Bazley against Temple for (p̄, K⁻, ¹²C)

With rounded mass ratios and Coulomb forces alone, (p̄, K⁻, ¹²C) has masses 15/8, 1 and 23 and charges −1, −1 and 6. In the 3D continuum (ħ = 1),
H = 4p₁²/15 + p₂²/2 + p₃²/46 + 1/r₁₂ − 6/r₁₃ − 6/r₂₃.
E is the bottom of the spectrum at zero total momentum.

Final and intermediate bounds are rounded outwards (lower ones down, upper ones up), with the masses around a fixed centre rounded up. Gaps come from the printed bounds.

1. Bazley's projection. Since p₃² = (p₁ + p₂)² = p₁²/2 − p₂² + 2((1/2)p₁ + p₂)², the kinetic energy is at least that of masses 1.81 and 1.05 around a fixed centre. Without 1/r₁₂ the ground state is exp(−10.86r₁₃ − 6.3r₂₃), at −32.58 − 18.9 = −51.48, and the next level is 14.175 higher. That alone gives E ≥ −51.48. The bare ground state has ⟨r₁₂⟩ = 3/21.72 + 3/12.6 − (3·10.86² + 7·10.86·6.3 + 3·6.3²)/(2·17.16³) ≤ 0.2821, so by Cauchy–Schwarz 1/r₁₂ is at least 1/0.2821 times its projector. That lifts this one state and leaves the next level where it is.
E ≥ −51.48 + min(1/0.2821, 14.175) ≥ −47.936. It also shows that H's second level is at least −37.305.

2. Unscreened exponents. For ψ = exp(−10.4r₁₃ − 5.75r₂₃),
Hψ/ψ = −1671317/34500 − 2/(1725r₁₃) + 1/r₁₂ − 2.6·cos θ, with θ the angle at 3.
1/r₁₃ has mean and standard deviation 10.4, and 1/r₂₃ has 5.75; cos θ has mean 0 and variance 1/3. These are independent. Particle 2's cloud has the potential 1/r − (5.75 + 1/r)e^(−11.5r), and ⟨1/r₁₂²⟩ = ∫k dk/((1 + k²/432.64)(1 + k²/132.25))².
⟨1/r₁₂⟩ = 10.4·5.75·(10.4² + 3·10.4·5.75 + 5.75²)/16.15³ ≈ 4.55174
⟨1/r₁₂²⟩ = 2·59.8²·141.2225/75.0975² − 8·59.8⁴·ln(10.4/5.75)/75.0975³ ≈ 35.9481, so Var(1/r₁₂) ≈ 15.230
⟨1/(r₁₂r₁₃)⟩ = 10.4²·5.75·21.9/16.15² ≈ 52.2196, so their covariance is about 4.8815
⟨1/(r₁₂r₂₃)⟩ = 5.75²·10.4·26.55/16.15² ≈ 35.0016, so their covariance is about 8.8291
⟨cos θ/r₁₂⟩ = 59.8²/16.15³ ≈ 0.84896
H's mean is −1671317/34500 − (2/1725)·10.4 + 4.55174, between −43.905 and −43.904, so E ≤ −43.904. Its variance, about ((2/1725)·10.4)² + 2.6²/3 + 15.230 − (4/1725)·4.8815 − 5.2·0.84896, is at most 13.06.
Temple's inequality, mean − variance/(second level − mean), gives E ≥ −43.905 − 13.06/(43.904 − 37.305) ≥ −45.885.

3. Screened exponents. For ψ = exp(−10.2r₁₃ − 5.2r₂₃),
Hψ/ψ = −253653/5750 − 67/(575r₁₃) − 66/(115r₂₃) + 1/r₁₂ − (1326/575)·cos θ.
1/r₁₃ has mean and standard deviation 10.2, and 1/r₂₃ has 5.2.
⟨1/r₁₂⟩ = 10.2·5.2·(10.2² + 3·10.2·5.2 + 5.2²)/15.4³ ≈ 4.21443
⟨1/r₁₂²⟩ = 2·53.04²·131.08/77² − 8·53.04⁴·ln(10.2/5.2)/77³ ≈ 30.9552, so Var(1/r₁₂) ≈ 13.194
⟨1/(r₁₂r₁₃)⟩ = 10.2²·5.2·20.6/15.4² ≈ 46.9926, so their covariance is about 4.0054
⟨1/(r₁₂r₂₃)⟩ = 5.2²·10.2·25.6/15.4² ≈ 29.7718, so their covariance is about 7.8568
⟨cos θ/r₁₂⟩ = 53.04²/15.4³ ≈ 0.77027
H's mean is −253653/5750 − (67/575)·10.2 − (66/115)·5.2 + 4.21443, between −44.073 and −44.072, so E ≤ −44.072. Its variance, about ((67/575)·10.2)² + ((66/115)·5.2)² + (1326/575)²/3 + 13.194 − (134/575)·4.0054 − (132/115)·7.8568 − (2652/575)·0.77027, is at most 11.79.
Temple's inequality gives E ≥ −44.073 − 11.79/(44.072 − 37.305) ≥ −45.816.

4. Retuned exponents, aimed at Temple's bound. For ψ = exp(−10.3r₁₃ − 5.5r₂₃),
Hψ/ψ = −3200191/69000 − 203/(3450r₁₃) − 6/(23r₂₃) + 1/r₁₂ − (1133/460)·cos θ.
1/r₁₃ has mean and standard deviation 10.3, and 1/r₂₃ has 5.5.
⟨1/r₁₂⟩ = 10.3·5.5·(10.3² + 3·10.3·5.5 + 5.5²)/15.8³ ≈ 4.3990761
⟨1/r₁₂²⟩ = 2·56.65²·136.34/75.84² − 8·56.65⁴·ln(10.3/5.5)/75.84³ ≈ 33.639680, so Var(1/r₁₂) ≈ 14.2878
⟨1/(r₁₂r₁₃)⟩ = 10.3²·5.5·21.3/15.8² ≈ 49.785465, so their covariance is about 4.47498
⟨1/(r₁₂r₂₃)⟩ = 5.5²·10.3·26.1/15.8² ≈ 32.575338, so their covariance is about 8.38042
⟨cos θ/r₁₂⟩ = 56.65²/15.8³ ≈ 0.813633
H's mean is −3200191/69000 − (203/3450)·10.3 − (6/23)·5.5 + 4.3990761, between −44.022 and −44.021, so E ≤ −44.021. Its variance, about ((203/3450)·10.3)² + ((6/23)·5.5)² + (1133/460)²/3 + 14.2878 − (203/1725)·4.47498 − (12/23)·8.38042 − (1133/230)·0.813633, is at most 9.829.
Temple's inequality gives E ≥ −44.022 − 9.829/(44.021 − 37.305) ≥ −45.486.

Result: −45.486 ≤ E ≤ −44.072. Relative to the trial state's total binding, 44.072, the gaps are 16.8% (no repulsion), 8.8% (Bazley), 4.1% (Temple, unscreened exponents), 4.0% (Temple, screened exponents) and 3.2% (Temple, retuned exponents). A large basis gives −44.110 (uncertified), 1.376 above the lower bound and 0.038 below the upper. By Eckart's inequality, the ground state's weight in exp(−10.2r₁₃ − 5.2r₂₃) is at least (44.072 − 37.305)/(45.486 − 37.305) ≥ 0.82.